Testing whether energies add for a linear-plus-quartic potential in three dimensions

(a) A particle in three dimensions has H = −∇² + V with V = r⁴/2 + r (ħ²/2m = 1). E₀ is its lowest energy. The ground state has no node, so work among radial states. Here ∇²ψ = ψ″ + 2ψ′/r, with weight r². Let e₁ and e₂ be the corresponding energies with V replaced by V₁ = r⁴/2 and by V₂ = r. Prove or refute the claim E₀ ≥ e₁ + e₂.
(b) As in (a), with V = 9r⁴ + r and V₁ = 9r⁴.

Bounds are rounded outwards (lower ones down, upper ones up). Percentages and bounds on e₁ + e₂ come from the rounded numbers as printed.

(a) Adding the two Hamiltonians counts the kinetic energy twice, so the claim is not automatic. For real W(r), integrating ‖ψ′ + Wψ‖² by parts gives H = A†A + U, with A = d/dr + W and U = V + div W − W², where div W = W′ + 2W/r (it is enough to treat ψ that vanish near r = 0). As A†A ≥ 0, H ≥ inf U, and a number lies under U if the difference can be written with no negative term.

For V₁. With W = ar, U = r⁴/2 − a²r² + 3a, and inf U is largest near a = 1.15. For W = 5r/4,
  div W = 15/4 and W² = 25r²/16
  U = r⁴/2 − 25r²/16 + 15/4
  U − 5/2 = r⁴/2 − 25r²/16 + 5/4 = (1/2)(r² − 25/16)² + 15/512 ≥ 0
so e₁ ≥ 5/2 = 2.5.

For V₂. With W = a, U = r − a² + 2a/r, and inf U is largest near a = 0.794. For W = 2/3,
  div W = 4/(3r) and W² = 4/9
  U = r − 4/9 + 4/(3r)
  r(U − 167/90) = r² − 23r/10 + 4/3 = (r − 23/20)² + 13/1200 ≥ 0
so e₂ ≥ 167/90 > 1.85.

For V. The state ψ = e^(−a²r²/2) has ⟨rⁿ⁺²⟩/⟨rⁿ⟩ = (n + 3)/(2a²) and ⟨r⟩ = 2/(√π·a), and kinetic energy 3a²/2. So ⟨H⟩ = 3a²/2 + 15/(8a⁴) + 2/(√π·a), which has a minimum near a = 1.21, and a = 5/4 gives E₀ ≤ 75/32 + 96/125 + 8/(5√π) < 4.02.

So E₀ ≤ 4.02 < 4.35 ≤ e₁ + e₂, and the claim is false. Numerically (uncertified) e₁ ≈ 3.016, e₂ ≈ 2.338 and E₀ ≈ 3.983, so the sum is off by 34% of the zero-point energy.

(b) For V₁. With W = br² + ar, U = (9 − b²)r⁴ − 2abr³ − a²r² + 4br + 3a, and inf U is largest near a = 2.48 and b = 1.06. For W = 7r²/6 + 5r/2,
  div W = 14r/3 + 15/2 and W² = 49r⁴/36 + 35r³/6 + 25r²/4
  U = 275r⁴/36 − 35r³/6 − 25r²/4 + 14r/3 + 15/2
  U − 22/3 = 275r⁴/36 − 35r³/6 − 25r²/4 + 14r/3 + 1/6 = r(r − 17/20)²(275r/36 + 515/72) + (25/64)(r − 13/20)² + 19r/2880 + 5/3072 ≥ 0
so e₁ ≥ 22/3 > 7.33.

For V₂. With W = a, U = r − a² + 2a/r, and inf U is largest near a = 0.794. For W = 1,
  div W = 2/r and W² = 1
  U = r − 1 + 2/r
  r(U − 9/5) = r² − 14r/5 + 2 = (r − 7/5)² + 1/25 ≥ 0
so e₂ ≥ 9/5 = 1.8.

For V. The state ψ = e^(−a²r²/2) has ⟨rⁿ⁺²⟩/⟨rⁿ⟩ = (n + 3)/(2a²) and ⟨r⟩ = 2/(√π·a), and kinetic energy 3a²/2. So ⟨H⟩ = 3a²/2 + 135/(4a⁴) + 2/(√π·a), which has a minimum near a = 1.90, and a = 2 gives E₀ ≤ 6 + 135/64 + 1/√π = 519/64 + 1/√π < 8.68.

So E₀ ≤ 8.68 < 9.13 ≤ e₁ + e₂, and the claim is false. Numerically (uncertified) e₁ ≈ 7.904, e₂ ≈ 2.338 and E₀ ≈ 8.512, so the sum is off by 20% of the zero-point energy.